Quantum free energy of scalar vibrations on a two-dimensional net with coordination 5 at T = 1/8

The infinite net has sites A and B in each cell (r₁,r₂). The bonds are A–A(0,1), A–B, A–B(−1,−1), A–B(−1,1), B–B(0,1) and their translates, where a bare letter means cell 0. Each site has one displacement u, with mass 1. Bonds have energy ½κ(u − u′)², with κ = 1 on every bond. With ħ and Boltzmann's constant 1, bound W, the excess of the quantum over the classical free energy per mode.

Bounds are rounded outwards (lower ones down, upper ones up), and the gaps between them come from the printed numbers.

W is the mean of g = T ln(sinh y/y), y = 4√x, over the eigenvalues x = ω² of D, the matrix of force constants. As a sum of T ln(1 + x/ν²) over Matsubara frequencies ν, g(x) has derivatives of alternating sign. The largest absolute row sum of D is 10, so x ≤ 10.

Summing the squares in a row of Dᵏ gives the diagonal of D²ᵏ.
D²: 5² + 5×1² = 30; D⁴: 30² + 5×10² + 4² + 6×2² + 4×1² = 1444; D⁶: 200² + 2×90² + 2×89² + 86² + 60² + 6×30² + 4×15² + 2×6² + 2×5² + 4×4² + 4×3² + 2² + 4×1² = 89568.

For k = 0, 1, …, the moments mₖ = ⟨xᵏ⟩ begin 1, 5, 30, 200, 1444, 11100, 89568, 749880. The means of (10 − x)xᵏ begin 5, 20, 100, 556, 3340, 21432.

A Gauss, Radau or Lobatto rule replaces the spectrum by a few weighted nodes with the same moments up to order K, fixing none, one or both ends of x's range as nodes. The others are the roots of a polynomial that is orthogonal under the weight which vanishes at those ends. The rule integrates a Hermite interpolant of g, whose remainder has one sign, so rules with a node at 0 give lower bounds and the others upper bounds.
K = 1: Lobatto gives (1/2) g(0) + (1/2) g(10), so W ≥ 0.588.
   Gauss gives g(5), so W ≤ 0.758.
K = 2: Radau gives (1/6) g(0) + (5/6) g(6), so W ≥ 0.710.
   Radau gives (5/6) g(4) + (1/6) g(10) ≈ 0.545 + 0.196, so W ≤ 0.741.
K = 3: Lobatto gives (1/10) g(0) + (4/5) g(5) + (1/10) g(10) ≈ 0 + 0.6060 + 0.1177, so W ≥ 0.723.
   Gauss, from the roots of x² − 10x + 20, gives 0.5000 g(5 − √5) + 0.5000 g(5 + √5) ≈ 0.254 + 0.481, so W ≤ 0.735.
K = 4: Radau, from the roots of 5x² − 61x + 166, gives (11/166) g(0) + 0.6406 g((61 − √401)/10) + 0.29314 g((61 + √401)/10) ≈ 0 + 0.42538 + 0.30268, so W ≥ 0.7280.
   Radau, from the roots of 5x² − 39x + 56, gives 0.2931 g((39 − √401)/10) + 0.6406 g((39 + √401)/10) + (11/166) g(10) ≈ 0.1140 + 0.5406 + 0.0780, so W ≤ 0.7326.
K = 5: Lobatto, from the roots of 5x² − 50x + 111, gives (11/222) g(0) + 0.45045 g((25 − √70)/5) + 0.45045 g((25 + √70)/5) + (11/222) g(10) ≈ 0 + 0.259867 + 0.411295 + 0.058335, so W ≥ 0.7294.
   Gauss, from the roots of 5x³ − 75x² + 306x − 280, gives 0.18116 g((25 − √345)/5) + (44/69) g(5) + 0.18116 g((25 + √345)/5) ≈ 0.0528 + 0.4831 + 0.1958, so W ≤ 0.7317.
K = 6: Radau, from the roots of 110x³ − 1865x² + 9355x − 13298, gives 0.0355693 g(0) + 0.263187 g(2.4298) + 0.562376 g(5.5335) + 0.138868 g(8.9912) ≈ 0 + 0.12211 + 0.45514 + 0.15304, so W ≥ 0.73029.
   Radau, from the roots of 110x³ − 1435x² + 5055x − 3752, gives 0.138868 g(1.0088) + 0.562376 g(4.4665) + 0.263187 g(7.5702) + 0.0355693 g(10) ≈ 0.03356 + 0.39548 + 0.26036 + 0.04188, so W ≤ 0.73128.

Gaps are relative to the last row's midpoint, W ≈ 0.731, and some odd K are skipped.
K | W ≥ | W ≤ | gap/W
6 | 0.73029 | 0.73128 | 0.14%
7 | 0.73059 | 0.73110 | 0.070%
8 | 0.73075 | 0.73101 | 0.036%
10 | 0.730856 | 0.730932 | 0.010%
12 | 0.730887 | 0.730910 | 0.0031%
14 | 0.7308961 | 0.7309033 | 0.00098%
16 | 0.7308987 | 0.7309011 | 0.00033%
18 | 0.73089965 | 0.73090042 | 0.00011%
19 | 0.73089982 | 0.73090027 | 6.2×10⁻⁵%
These rules and 20 exact moments took 0.1 s. The Wigner–Kirkwood series begins 5/3 − 16/3 + 20480/567 − 1478656/4725 ≈ −280.5, with growing terms. Over a range of T, K = 8 gives:
T | W ≥ | W ≤
1/2 | 0.356649 | 0.356650
1/4 | 0.552838 | 0.552849
1/8 | 0.73075 | 0.73101
1/16 | 0.8619 | 0.8630
1/32 | 0.9487 | 0.9506

Doubling the mass of every A changes the moments to 1, 15/4, 147/8, 1665/16, 20595/32, …, and K = 19 then gives 0.59483973 ≤ W′ ≤ 0.59483996. The reduced isotopic partition-function ratio r per A has ln r = 2(W − W′)/T, so 2.176957 ≤ ln r ≤ 2.176969, where Bigeleisen and Mayer's first-order formula gives 6.67.